Weighted clusters for the spin-1 Heisenberg model on a bond-depleted honeycomb lattice, J = (1, 1, 1, 1)

Spins 1 sit on an infinite honeycomb lattice with 1/6 of its bonds removed. Its 2D cell has eight sites (A1 to A4, B1 to B4), and B2(0,1) is B2 shifted by (0,1) cells. Each cell's ten bonds form four symmetry classes:
class 1, J₁ = 1: A1–B4, A2–B1, A3–B2, A4–B3 (making dimers)
class 2, J₂ = 1: B1–B2(0,1), B3–B4(0,−1) (making dimers)
class 3, J₃ = 1: A1–A4, A2–A3 (making dimers)
class 4, J₄ = 1: A1–A2, A3–A4(1,0) (making dimers)
H = Σ J Sᵢ·Sⱼ counts each bond once, with ħ = 1. Bound the ground-state energy per site, e.

Bounds are rounded outwards (lower ones down, upper ones up). Gaps and percentages come from the printed numbers.

Let c₁, c₂, c₃, c₄ be the means of ⟨S·S⟩ over each class. Then e = 0.5 c₁ + 0.25 c₂ + 0.25 c₃ + 0.25 c₄. Adding angular momenta shows c₁ + c₂ ≥ −3 on a two-arm star (B1, A2, B2(0,1)) and c₁ + c₃ + c₄ ≥ −4 on a three-arm star (A1, A2, A4, B4). Multiplying by 0.25 and 0.25 and summing gives e ≥ −1.7500.

Any state bounds e from above. These repeat a unit along the given cell vectors, perhaps with commuting or disjoint gates on top, so that interval arithmetic can evaluate them on the infinite lattice.
optimized unit | repeated by | e ≤
eight unentangled spins | (1,0) (0,1) | −1.25 + 10⁻⁶
eight spins with 10 commuting gates exp(−iθSᶻSᶻ), one a bond, in local axes | (1,0) (0,1) | −1.5199
one 8-site cluster | (1,0) (0,1) | −1.4915
one 10-site and one 6-site cluster joined by four 3-site and one 2-site gate | (2,0) (0,1) | −1.5766

For Anderson's cluster bound, spread one cell's total couplings, 4 for c₁, 2 for c₂, 2 for c₃ and 2 for c₄, over the matching terms in a cluster, to make an operator W. Averaged over its symmetry copies, ⟨W⟩ = 8e in the ground state, so e ≥ λ/8 for its lowest eigenvalue λ. The weights can be tuned, and other terms added with weights that cancel over equivalent places, since neither changes that average. These are five of 38 clusters tried with tuned weights, each the best trade-off of bound and simplicity in its size range, except IV, picked as a weaker contrast:
I, B1 with its two neighbours and three further sites: B1, A2, B2(0,1), A3(0,1), A1, A3
II, B1 with its two neighbours and four further sites: B1, A2, B2(0,1), A3(0,1), A1, A3, B2
III, a class-2 bond with its two neighbours and four further sites: B1, B2(0,1), A2, A3(0,1), A1, A4(1,1), A3, A2(0,1)
IV, a class-4 bond with its four neighbours and two further sites: A1, A2, A3, A4, B1, B4, B2(0,1), B3(0,1)
V, a class-4 bond with its four neighbours and four further sites: A1, A2, A3, A4, B1, B4, B2(0,1), B3(0,1), A3(0,1), A4(0,1)

The table has certified lower bounds on e, with the number of free weights in brackets. The gap is from a row's best bound to the best trial state's energy, relative to that energy's magnitude, 1.5766.
cluster | sites | bonds by class | equal weights | tuned weights | added pair terms | added four-site terms | gap | seconds
I | 6 | 2+1+1+1 | −1.7113 | −1.6790 (1) | −1.6789 (4) | none free | 6.5% | 0.1
II | 7 | 3+1+1+1 | −1.7475 | −1.6788 (2) | −1.6784 (8) | none free | 6.5% | 0.3
III | 8 | 2+1+2+2 | −1.6789 | none free | none free | none free | 6.5% | 0.1
IV | 8 | 2+2+2+1 | −1.6850 | none free | none free | none free | 6.9% | 0.1
V | 10 | 4+2+2+1 | −1.7053 | −1.6597 (1) | −1.6592 (6) | not run | 5.2% | 16
On V, tuned weights close 35% of the gap from −1.7053 and added pair terms 0.39%. The 7 sites of II beat the 8 of IV by 0.0066.

Number the sites of V from 1 to 10. Each row's terms share its weight evenly.
for | terms | equal weight | mean in a ground state of that W | tuned weight
c₁ | 1–6, 2–5 | 2 | −1.172 | 3.5
c₁ | 7–9, 8–10 | 2 | −1.618 | 0.5
c₂ | 5–7, 6–8 | 2 | −1.324 | 2
c₃ | 1–4, 2–3 | 2 | −1.353 | 2
c₄ | 1–2 | 2 | −1.354 | 2
Equal weights let c₁ be −1.618 on 7–9 but −1.172 on the equivalent 1–6. Tuning gives these two terms the weights 0.25 and 1.8, and both means become −1.329 in a mixture of the tuned W's lowest states. For total Sᶻ = 0, 1, 2, 3, 4, W's lowest levels are −13.2781, −13.2210, −13.0527, −12.6434, −11.9391, and no other sector goes below the least of them. With these rounded weights, interval Cholesky factorization proves W ≥ −13.2781, so e ≥ −1.6598. The table's −1.6597 comes from a separate certificate, with the weights tuned to seven decimals.

That optimum still tells apart operators that the lattice makes equivalent. Added terms equalize the set below, the best of up to four tried, using one of the five further free weights.
added terms | mean beforehand | weight
S·S on 3–4 | −1.275 | 0.055
S·S on 9–10 | −1.357 | −0.055
The five earlier weights are now 3.521, 0.479, 2, 2, 2. With this rounding, W ≥ −13.2741, so e ≥ −1.6593, a gain of 0.0005. The table's −1.6592 comes from a separate certificate, with all six free weights tuned to seven decimals.

The best lower bound is the table's entry for V with added pair terms, whose certificate isn't printed. So −1.6592 ≤ e ≤ −1.5766, which is 0.3266 to 0.4092 below the unentangled state's −1.25. Quantum Monte Carlo on 960 sites at temperature 1/20 gives an uncertified −1.5904 ± 0.0002, 83% of the way from the lower bound to the upper.
uncertified mean | optimum of cluster V | best trial state | difference × coefficient in e
c₁ | −1.3362 | −1.2687 | 0.0338
c₂ | −1.4611 | −1.4407 | 0.0051
c₃ | −1.2758 | −1.1607 | 0.0288
c₄ | −1.2270 | −1.1679 | 0.0148
The last column adds up to 0.0825, which differs from cluster V's gap of 0.0826 owing to rounding.

Retuning cluster II, without added terms, at other values of J₃ gives these bounds, beside its uncertified means:
J₃ | e ≥ | c₁ | c₂ | c₃ | c₄
0.25 | −1.4783 | −1.43 | −1.40 | −0.76 | −1.46
0.5 | −1.5337 | −1.41 | −1.41 | −1.00 | −1.41
0.75 | −1.6019 | −1.37 | −1.43 | −1.17 | −1.35
1.25 | −1.7618 | −1.30 | −1.48 | −1.37 | −1.25
1.5 | −1.8495 | −1.27 | −1.51 | −1.44 | −1.21
2 | −2.0355 | −1.20 | −1.55 | −1.53 | −1.13
Used as a trial state at another J₃, the original ground state has energy e + (0.25 c₃)(J₃ − 1), which can't be below that row's bound. Since e ≤ −1.5766, J₃ = 2 gives c₃ ≥ (−2.0355 + 1.5766)/0.25 ≥ −1.836 and J₃ = 0.25 gives c₃ ≤ (−1.4783 + 1.5766)/(−0.1875) ≤ −0.524.